A correlation in the four-state Potts antiferromagnet on the star (3.12.12) lattice

The infinite star (3.12.12) lattice has sites A to F in each cell (x,y). The bonds are A–B, A–C, A–F(0,−1), B–C, B–E(−1,0), C–D, D–E, D–F, E–F and their translates, where a bare letter means cell 0. Each site has one of the colours a, b, c, d, and δᵢⱼ is 1 for equal colours and 0 otherwise. The Boltzmann weight has a factor (2/5)^δᵢⱼ for each bond. Bound ⟨δᵢⱼ⟩ on sites A and C, averaged over the lattice's symmetries, in any periodic Gibbs state.

Bounds are rounded outwards (lower ones down, upper ones up), and the gaps between them come from the printed numbers.

Averaging over lattice symmetries and permuting the colours keeps a state Gibbs. In a Gibbs state any finite set of free sites has Boltzmann probabilities given its boundary (the Dobrushin–Lanford–Ruelle equations), but the boundary's distribution is unknown. So any quantity's average lies between its least and greatest conditional mean, and terms that average to zero by symmetry may be added to it first. The tables give these conditional means, with one boundary state for each distinct row of means, and in each ⟨X⟩ is the wanted average.

Let site 0 = A be free, with the boundary 1 = B, 2 = C, 3 = F(0,−1). Take X = (δ₀₁ + δ₀₂)/2 and Y = δ₁₂. By symmetry ⟨X⟩ = ⟨Y⟩.
boundary | odds a:b:c:d | X | Y | X − (1/12)(X − Y) | X − (2/19)(X − Y)
aaa | 8:125:125:125 | 8/383 | 1 | 0.102 | 0.124
aab | 4:10:25:25 | 1/16 | 1 | 0.141 | 0.161
aba | 4:10:25:25 | 7/64 | 0 | 77/768 | 0.098
abc | 2:2:2:5 | 2/11 | 0 | 0.167 | 34/209
X − (1/12)(X − Y) is least at aba, so ⟨X⟩ ≥ 77/768. X − (2/19)(X − Y) is greatest at abc, so ⟨X⟩ ≤ 34/209.

Let sites 0 = A and 1 = B be free, with the boundary 2 = C, 3 = F(0,−1), 4 = E(−1,0). Take X = δ₀₁ and Y = (δ₀₂ + δ₁₂)/2. By symmetry ⟨X⟩ = ⟨Y⟩.
boundary | X | Y | X − (9/37)(X − Y) | X − (1/20)(X − Y)
aaa | 0.148 | 0.060 | 0.127 | 0.144
aab | 44/329 | 73/658 | 0.128 | 0.133
abb | 58/403 | 64/403 | 0.148 | 583/4030
abc | 2/17 | 128/833 | 0.1264 | 0.119
X − (9/37)(X − Y) is least at abc, so ⟨X⟩ ≥ 0.1264. X − (1/20)(X − Y) is greatest at abb, so ⟨X⟩ ≤ 583/4030.

Let sites 0 = E(−1,0), 1 = A and 2 = B be free, with the boundary 3 = D(−1,0), 4 = F(−1,0), 5 = C, 6 = F(0,−1). Take X = δ₀₃, Y = δ₁₂, V = δ₀₁ and W = δ₅₆. By symmetry ⟨X⟩ = ⟨Y⟩ and ⟨V⟩ = ⟨W⟩.
boundary | X | Y | V | W | X − (84/83)(X − Y) + (1/81)(V − W) | X − (145/144)(X − Y) + (1/146)(V − W)
aaaa | 0.05583 | 0.13454 | 0.33133 | 1 | 0.1272 | 0.131
aaab | 0.0563 | 0.1266 | 0.3026 | 0 | 0.131 | 0.129
aaba | 0.047 | 0.124 | 0.300 | 0 | 0.129 | 0.127
aabb | 0.0490 | 0.1386 | 0.2499 | 1 | 0.130 | 0.134
aabc | 0.049 | 0.131 | 70/289 | 0 | 0.135 | 0.133
abaa | 0.1560 | 0.1360 | 0.3026 | 1 | 0.1271 | 0.131
abab | 0.15634 | 0.12376 | 0.31927 | 0 | 0.1273 | 0.126
abac | 0.157 | 0.129 | 0.272 | 0 | 0.132 | 0.131
abba | 0.137 | 0.124 | 0.319 | 0 | 0.128 | 0.126
abbb | 0.141 | 0.136 | 0.303 | 1 | 0.1273 | 0.131
abbc | 0.142 | 0.129 | 0.272 | 0 | 0.132 | 0.131
abca | 0.1338 | 0.1273 | 0.2707 | 0 | 0.131 | 0.129
abcb | 0.1383 | 0.1273 | 0.2707 | 0 | 0.131 | 0.129
abcc | 0.138 | 0.139 | 0.238 | 1 | 0.130 | 0.134
abcd | 49/352 | 0.1327 | 79/352 | 0 | 0.135 | 0.1342
X − (84/83)(X − Y) + (1/81)(V − W) is least at abaa, so ⟨X⟩ ≥ 0.1271. X − (145/144)(X − Y) + (1/146)(V − W) is greatest at abcd, so ⟨X⟩ ≤ 0.1342.

Using every such identity gives a linear program for the boundary states' probabilities. Each row below adds one set of free sites, which replaces any that it contains. Gaps are relative to |⟨δᵢⱼ⟩ − 1/4|, the distance from random states, which is 0.119 at the last row's midpoint.
region added | unknowns | ⟨δᵢⱼ⟩ ≥ | ⟨δᵢⱼ⟩ ≤ | gap | time
each single site | 4 | 0.100 | 0.163 | 53% | 0.01 s
A, B | 4 | 0.126 | 0.145 | 16% | <0.01 s
F(0,−1), A | 13 | 0.126 | 0.145 | 16% | 0.01 s
A, B, C | 12 | 0.127 | 0.145 | 15% | 0.01 s
E(−1,0), A, B | 18 | 0.1291 | 0.1325 | 2.9% | 0.04 s
A, B, C, D | 11 | 0.1291 | 0.1316 | 2.1% | 0.02 s
D(−1,0), E(−1,0), A, B, C | 15 | 0.13059 | 0.13115 | 0.47% | 0.2 s
D(−1,0), E(−1,0), F(−1,0), A, B, C | 9 | 0.13060 | 0.13115 | 0.46% | 0.09 s

In row 7, the range is [0.1271, 0.1329] from one region and its own symmetries alone, the same with identities between single sites and [0.1305, 0.1312] with those between pairs. With the weight (2/5)^(δᵢⱼ) changed to w^(δᵢⱼ), row 7 gives [0.0667, 0.0685] at w = 1/6, [0.0922, 0.0935] at w = 1/4, [0.1735, 0.1737] at w = 3/5 and [0.2028, 0.2029] at w = 3/4.